The one-dimensional soft-Coulomb model of He–H–H

Four electrons on a continuous line repel by w(r) = 1/√(r² + 1), in atomic units. Fixed nuclei of charges 2, 1 and 1 at x = −2, 0.5 and 2 attract each with v(x) = −2/√((x + 2)² + 1) − 1/√((x − 0.5)² + 1) − 1/√((x − 2)² + 1). E is the lowest singlet, and E′ the lowest triplet. Nuclear repulsion is not included.

Bounds, including those on v, orbital energies and Onsager's cost, are rounded outwards (lower ones down, upper ones up). Gaps and the percentage recovered come from the printed numbers.

Cutting the line at ±18 with Neumann conditions can only lower E, and v ≥ −0.229 outside. With one, two, three or four electrons out there, their repulsion dropped and the rest bounded as below, the energy is at least −4.892 − 0.229 = −5.121, −3.868 − 2 × 0.229 = −4.326, −2.223 − 3 × 0.229 = −2.910 or −4 × 0.229 = −0.916. So a lower bound for |x| < 18 holds on the whole line, up to −5.121.

At the nuclei, v(−2) = −2 − 1/√7.25 − 1/√17 = −2.614, v(0.5) = −2/√7.25 − 1 − 1/√3.25 = −2.297 and v(2) = −2/√17 − 1/√3.25 − 1 = −2.040. Inside the cuts, orbitals 1 to 5 have energies of at least −2.223, −1.897, −1.421, −1.044, −0.763. Dropping w gives E ≥ −2 × 2.223 − 2 × 1.897 = −8.240.

Onsager: w is positive definite, so the four electrons with countercharges 1.5, 0.9 and 0.9 at −2, 0.5 and 2 have energy ≥ 0, self-terms included. In place of their repulsion, v becomes −0.5/√((x + 2)² + 1) − 0.1/√((x − 0.5)² + 1) − 0.1/√((x − 2)² + 1), at a cost of ½(4 + 1.5² + 0.9² + 0.9²)w(0) + 0.81w(1.5) + 1.35w(2.5) + 1.35w(4) ≤ 5.214. The new levels inside the cuts give E ≥ −2 × 0.370 − 2 × 0.179 − 5.214 = −6.312, recovering 69% of w's effect (about 2.81).

A preliminary trial state gives E ≤ −5.41. Bazley's inequality w ≥ P[P(w + c)⁻¹P]⁻¹P − c holds for any projection P and shift c > 0. If P keeps the orbital products with energy under the cutoff −5.41 + 6c, all others stay at or above −5.41, and a finite matrix gives the bound. Projected singly, the pairs in the orbitals (1,1,2,2), even or odd under exchange, would trade means for harmonic means:
pair | number | ⟨w⟩ | 1/⟨1/(w + 0.02)⟩ − 0.02
(1,1) even | 1 | 0.665 | 0.570
(1,2) odd | 3 | 0.520 − 0.134 ≈ 0.386 | 0.343
(1,2) even | 1 | 0.520 + 0.134 ≈ 0.654 | 0.543
(2,2) even | 1 | 0.565 | 0.425
First order is about −8.240 + 0.665 + 3 × 0.386 + 0.654 + 0.565 ≈ −5.198. The cutoff −5.29 keeps 161 singlets and gives −5.445. The best trial state's main configurations in the first eight orbitals have these uncertified weights.
orbitals | energy | in that matrix's lowest state | in the best trial state
(1,1,2,2) | −2 × 2.223 − 2 × 1.897 = −8.240 | 0.7335 | 0.7274
(1,1,2,4) | −2 × 2.223 − 1.897 − 1.044 = −7.387 | 0.1050 | 0.1080
(1,2,2,3) | −2.223 − 2 × 1.897 − 1.421 = −7.438 | 0.0871 | 0.0856
(1,1,2,3) | −2 × 2.223 − 1.897 − 1.421 = −7.764 | 0.0480 | 0.0483
(1,1,3,3) | −2 × 2.223 − 2 × 1.421 = −7.288 | 0.0050 | 0.0055
(1,2,2,5) | −2.223 − 2 × 1.897 − 0.763 = −6.780 | 0.0038 | 0.0041
(1,2,3,4) | −2.223 − 1.897 − 1.421 − 1.044 = −6.585 | 0.0031 | 0.0032
all others | – | 0.0145 | 0.0179

Rayleigh–Ritz with walls at ±18 gives upper bounds, and gaps are relative to w's effect, 2.81.
c | cutoff | Neumann states | lower | upper | gap | time
0.02 | −5.29 | 161 | −5.445 | −5.427 | 0.64% | 0.098 s
0.15 | −4.51 | 492 | −5.4361 | −5.4286 | 0.27% | 0.26 s
0.3 | −3.61 | 1397 | −5.4327 | −5.4293 | 0.12% | 1.2 s
With fewer states, Neumann cuts at ±4 give −5.555 inside but only −6.446 outside, and walls there give −5.265. Neumann cuts at ±7 give −5.434 inside but only −5.525 outside, and walls there give −5.428. Altogether −5.4327 ≤ E ≤ −5.4293.

The same method encloses the other state.
state | bound without w (inside the cuts) | main orbitals and weight | lower | upper | minus E
lowest triplet | −7.764 | (1,1,2,3), 62% | −5.1656 | −5.1598 | [0.2637, 0.2729]

Moving the three nuclei gives:
spacings | nuclear repulsion | that plus E | E′ − E
1.5, 0.5 | w(0.5) + 2w(1.5) + 2w(2) = 2.8983 | [−3.2701, −3.2624] | [0.2187, 0.2554]
2, 1 | w(1) + 2w(2) + 2w(3) = 2.2340 | [−3.5486, −3.5422] | [0.2731, 0.2916]
2.5, 1.5 | w(1.5) + 2w(2.5) + 2w(4) = 1.78255 | [−3.6502, −3.6467] | [0.2637, 0.2729]
3, 2 | w(2) + 2w(3) + 2w(5) = 1.4719 | [−3.6674, −3.6604] | [0.1983, 0.2163]
4, 3 | w(3) + 2w(4) + 2w(7) = 1.0841 | [−3.6235, −3.6140] | [0.0701, 0.0917]
So along this path the total has a local minimum between (2.5, 1.5) and (4, 3).